Classical Heisenberg spins on the fcc lattice, with J₁ and J₃

The infinite fcc lattice consists of the integer points (x, y, z) with x + y + z even, with metric R² = x² + y² + z². Each site has a classical unit vector S in three dimensions, and H = Σ J Sᵢ·Sⱼ, counting each pair once, with couplings labelled by symmetry class.

class | R² | example | pairs per site
1 | 2 | (0,0,0) to (1,1,0) | 6
3 | 6 | (0,0,0) to (2,1,1) | 12

Bound the ground-state energy per site, E₀, for (J₁, J₃) = (−10, 3), (5, 2), (4, −1) and (6, 5).

Decimal bounds are rounded outwards (lower ones down, upper ones up). The field that saturates the spins is rounded up, and gaps come from the printed bounds.

The Luttinger–Tisza method relaxes |S| = 1 on every site to ⟨|S|²⟩ = 1 on average. The energy is then a quadratic form in Fourier modes, so E₀ ≥ min λ(k), where λ is Λ = ½ Σ J e^(ik·r), summed over the separations r. Here k·r = ux + vy + wz.
Λ = 2J₁(cos u cos v + cos u cos w + cos v cos w) + 4J₃(cos 2u cos v cos w + cos u cos 2v cos w + cos u cos v cos 2w)

Symmetric points of the zone give:
k₁ = (0°, 0°, 0°): 6J₁ + 12J₃
k₂ = (180°, 0°, 0°): −2J₁ − 4J₃
k₃ = (180°, 90°, 0°): 4J₃ − 2J₁
k₄ = (90°, 90°, 90°): 0

For (−10, 3), in terms of each class's mean C = ⟨Sᵢ·Sⱼ⟩, the energy per site is E = −60C₁ + 36C₃ ≥ −96. A squared sum of the spins a, b, c, … of a cluster is never negative, and averaging it over the cluster's symmetry images constrains these means. Brackets give the classes of its pairs. Elaborate squares can do better than simple ones, but are listed only where they match the best bound from λ.
On the centred triangle a (0,1,−1), b (−1,−1,0), c (0,0,0), d (1,0,1) [ac, bc, cd in class 1; ab, ad, bd in 3], L₁ = ⟨|a + b − 2c + d|²⟩ = 7 − 12C₁ + 6C₃ ≥ 0.
On the sites of L₁, ⟨|a + b − c + d|²⟩ = 4 − 6C₁ + 6C₃, so L₂ = 2 − 3C₁ + 3C₃ ≥ 0. So E + 36 = 4L₁ + 4L₂ ≥ 0.
In floating point, λ = −24, 8, 32, 0 at the symmetric points. A numerical search suggests the line k = (q, 0, 0). Along it, with t = cos q, λ = 24t² − 16t − 32, which is least at t = 1/3, where it is −104/3. The least found is −104/3, at k = (70.5°, 0°, 0°). A grid of N steps along each reciprocal period misses at most B(2π/N)²/8, where B sums bounds on Λ's second derivatives in those phases. With B = 252, the grids N = 8, 64, 8192 (refined only where needed, in interval arithmetic) have the least λ = −32.4558, −34.6283, −104/3, and so prove E₀ ≥ −51.9, −34.94, −34.6667, in 0.4 s.
Coplanar spins at azimuth k·r on the site at r, with k = (70.5°, 0°, 0°), all at polar angle 90° (as whenever none is given), have C = (0.555871, −0.036511) and E ≤ −34.6666. So −34.6667 ≤ E₀ ≤ −34.6666. Relative to the size of the upper bound, the gaps were 177% (bonds), 3.8% (squares) and 0.00029% (Luttinger–Tisza, all from the grid and rounding). The lower bound used only ⟨|S|²⟩ = 1, so it holds for every mode. The uniform mode has eigenvalue −24, so at magnetization M, E ≥ −34.6667 + 10.6667M², and a field h ≥ 21.34, which adds −hM, saturates the spins.

For (5, 2), E = 30C₁ + 24C₃ ≥ −54.
On the tetrahedron a (−1,−1,0), b (0,0,0), c (1,0,1), d (0,1,1) [ab, bc, bd, cd in 1; ac, ad in 3], ⟨|a + b + c + d|²⟩ = 4 + 8C₁ + 4C₃, so L₃ = 1 + 2C₁ + C₃ ≥ 0.
On the tetrahedron a (0,−1,−1), b (2,0,0), c (1,1,0), d (1,0,1) [bc, bd, cd in 1; ab, ac, ad in 3], ⟨|a + b + c + d|²⟩ = 4 + 6C₁ + 6C₃, so L₄ = 2 + 3C₁ + 3C₃ ≥ 0. So E + 18 = 6L₃ + 6L₄ ≥ 0.
Here λ = 54, −18, −2, 0 at the symmetric points. The least found is −18, at k₂.
Collinear spins with k = (180°, 0°, 0°) have C = (−1/3, −1/3) and E = −18. So E₀ = −18. The gaps were 200% (bonds) and 0 (squares).

For (4, −1), E = 24C₁ − 12C₃ ≥ −36.
On the regular tetrahedron a (0,0,0), b (1,1,0), c (1,0,1), d (0,1,1) [all pairs in class 1], ⟨|a + b + c + d|²⟩ = 4 + 12C₁, so L₅ = 1 + 3C₁ ≥ 0.
On the sites of L₄, ⟨|b + c + d − a|²⟩ = 4 + 6C₁ − 6C₃, so L₆ = 2 + 3C₁ − 3C₃ ≥ 0. So E + 12 = 4L₅ + 4L₆ ≥ 0.
Here λ = 12, −4, −12, 0 at the symmetric points. The least found is −12, at k₃.
Coplanar spins with k = (180°, 90°, 0°) have C = (−1/3, 1/3) and E = −12. So E₀ = −12. The gaps were 200% (bonds) and 0 (squares).

For (6, 5), E = 36C₁ + 60C₃ ≥ −96.
On (1,2,−1), (0,0,0), (2,1,1) [all pairs in class 3], ⟨|a + b + c|²⟩ = 3 + 6C₃, so L₇ = 1 + 2C₃ ≥ 0. So E + 36 = 12L₄ + 12L₇ ≥ 0.
Here λ = 96, −32, 8, 0 at the symmetric points. A numerical search suggests the line k = (q, 0, 0). Along it, with t = cos q, λ = 40t² + 64t − 8, which is least at t = −4/5, where it is −168/5. The least found is −168/5, at k = (143.1°, 0°, 0°). With B = 324, the grids N = 8, 64, 8192 have the least λ = −33.2548, −33.5709, −168/5, and so prove E₀ ≥ −58.3, −33.97, −33.6001, in 0.2 s.
Coplanar spins with k = (143.1°, 0°, 0°) have C = (−0.1997898, −0.4401261) and E ≤ −33.5999. So −33.6001 ≤ E₀ ≤ −33.5999. The gaps were 186% (bonds), 7.1% (squares) and 0.00060% (Luttinger–Tisza, all from the grid and rounding).